15 free fermions in a floor plan of six rectangles

A · · ·
B C D E
F · · ·

The lettered columns are 1, 1, 1 and 1 wide, and the rows, from the top, 1, 2 and 1 high. Spinless fermions fill the lowest 15 levels λₙ of the continuum −∇² in their union, which has hard walls. Bound each level and the total energy. What would spin change?

Bounds are rounded outwards (lower ones down, upper ones up). Gaps and percentages come from the printed bounds.

With area 10, the Li–Yau bound on the sum is 2π×15²/10 ≥ 141.3. Cutting the region into rectangles, and freeing each side that isn't entirely wall, lowers every level. A rectangle's levels are π² times the sum of (half-waves/length)² along x and y:

piece | size | hard on | levels/π²
ABF | 1×4 | left, bottom, top | (1/2)² + (1/4)² = 5/16; (1/2)² + (1/2)² = 1/2; (1/2)² + (3/4)² = 13/16; (1/2)² + 1 = 5/4; (1/2)² + (5/4)² = 29/16; (3/2)² + (1/4)² = 37/16; too high: (1/2)² + (3/2)² = 5/2
CDE | 3×2 | right, bottom, top | (1/6)² + (1/2)² = 5/18; (1/2)² + (1/2)² = 1/2; (5/6)² + (1/2)² = 17/18; (1/6)² + 1 = 37/36; (1/2)² + 1 = 5/4; (7/6)² + (1/2)² = 29/18; (5/6)² + 1 = 61/36; (1/6)² + (3/2)² = 41/18; (7/6)² + 1 = 85/36; too high: (1/2)² + (3/2)² = 5/2

Hard partitions raise every level:

piece | size | levels/π²
A, F | 1×1 | 1 + 1 = 2; too high: 1 + 2² = 5
BCDE | 4×2 | (1/4)² + (1/2)² = 5/16; (1/2)² + (1/2)² = 1/2; (3/4)² + (1/2)² = 13/16; (1/4)² + 1 = 17/16; (1/2)² + 1 = 5/4; 1 + (1/2)² = 5/4; (3/4)² + 1 = 25/16; (5/4)² + (1/2)² = 29/16; 1 + 1 = 2; (1/4)² + (3/2)² = 37/16; (1/2)² + (3/2)² = 5/2; (3/2)² + (1/2)² = 5/2; (5/4)² + 1 = 41/16; too high: (3/4)² + (3/2)² = 45/16

Crouzeix–Raviart levels μₙ on triangles of diameter at most h give 1/λₙ ≤ 1/μₙ + (0.1893h)² (Liu). This proves λ₁₇ ≥ 29.4, which lets the Lehmann–Goerisch method turn 16 piecewise polynomial Ritz functions into lower bounds. Level by level, there are four lower bounds and two upper ones:

n | ≥ cut | ≥ enclosing 4×4 box | ≥ Liu | ≥ Lehmann | ≤ Ritz | ≤ partitioned
1 | 2.74 | 1.23 | 2.99 | 3.0088 | 3.0089 | 3.09
2 | 3.08 | 3.08 | 4.67 | 4.7104 | 4.7105 | 4.94
3 | 4.93 | 3.08 | 7.59 | 7.6589 | 7.6590 | 8.02
4 | 4.93 | 4.93 | 9.21 | 9.3661 | 9.3662 | 10.49
5 | 8.01 | 6.16 | 11.00 | 11.1105 | 11.1106 | 12.34
6 | 9.32 | 6.16 | 11.54 | 11.6839 | 11.6841 | 12.34
7 | 10.14 | 8.01 | 13.58 | 13.7496 | 13.7497 | 15.43
8 | 12.33 | 8.01 | 13.99 | 14.2320 | 14.2321 | 17.89
9 | 12.33 | 10.48 | 16.45 | 16.7008 | 16.7010 | 19.74
10 | 15.90 | 10.48 | 17.64 | 17.9321 | 17.9324 | 19.74
11 | 16.72 | 11.10 | 19.35 | 19.7391 | 19.7393 | 19.74
12 | 17.88 | 12.33 | 21.55 | 22.0415 | 22.0426 | 22.83
13 | 22.48 | 12.33 | 23.06 | 23.5234 | 23.5276 | 24.68
14 | 22.82 | 15.42 | 24.00 | 24.5138 | 24.5158 | 24.68
15 | 23.30 | 15.42 | 24.14 | 24.6637 | 24.6663 | 25.30

Below, bracketing sums the cut and partitioned columns, and the finer Liu row and the last row sum theirs. The other rows are separate runs. Rows with a polynomial degree use Lehmann–Goerisch and Ritz, on meshes that are plain or graded towards the re-entrant corners. Liu's totals are compared with the last upper bound.

method | size | total ≥ | total ≤ | gap/upper | time
bracketing | 2 and 3 pieces | 186 | 242 | 23% | –
Liu, h = 0.50 | 368 edges | 177.1 | – | 21% | 70 ms
Liu, h = 0.13 | 6080 edges | 220.7 | – | 1.8% | 1.0 s
degree 2 | 113 functions | no bound, as Ritz value 16 is 30.31 | 242.9 | – | 8 ms
degree 3 | 265 functions | 220.3 | 226.0 | 2.5% | 20 ms
degree 3, graded | 505 functions | 222.0 | 225.5 | 1.6% | 50 ms
degree 5, graded | 2121 functions | 224.634 | 224.647 | 0.0058% | 0.1 s

With spin ½, the 15 particles can share orbitals.

up, down | lower | upper | share of the polarized energy
14, 1 | 202.97 | 202.99 | 90%
13, 2 | 183.17 | 183.19 | 82%
12, 3 | 167.31 | 167.32 | 74%
11, 4 | 154.63 | 154.64 | 69%
10, 5 | 146.00 | 146.01 | 65%
9, 6 | 139.75 | 139.77 | 62%
8, 7 | 136.80 | 136.82 | 61%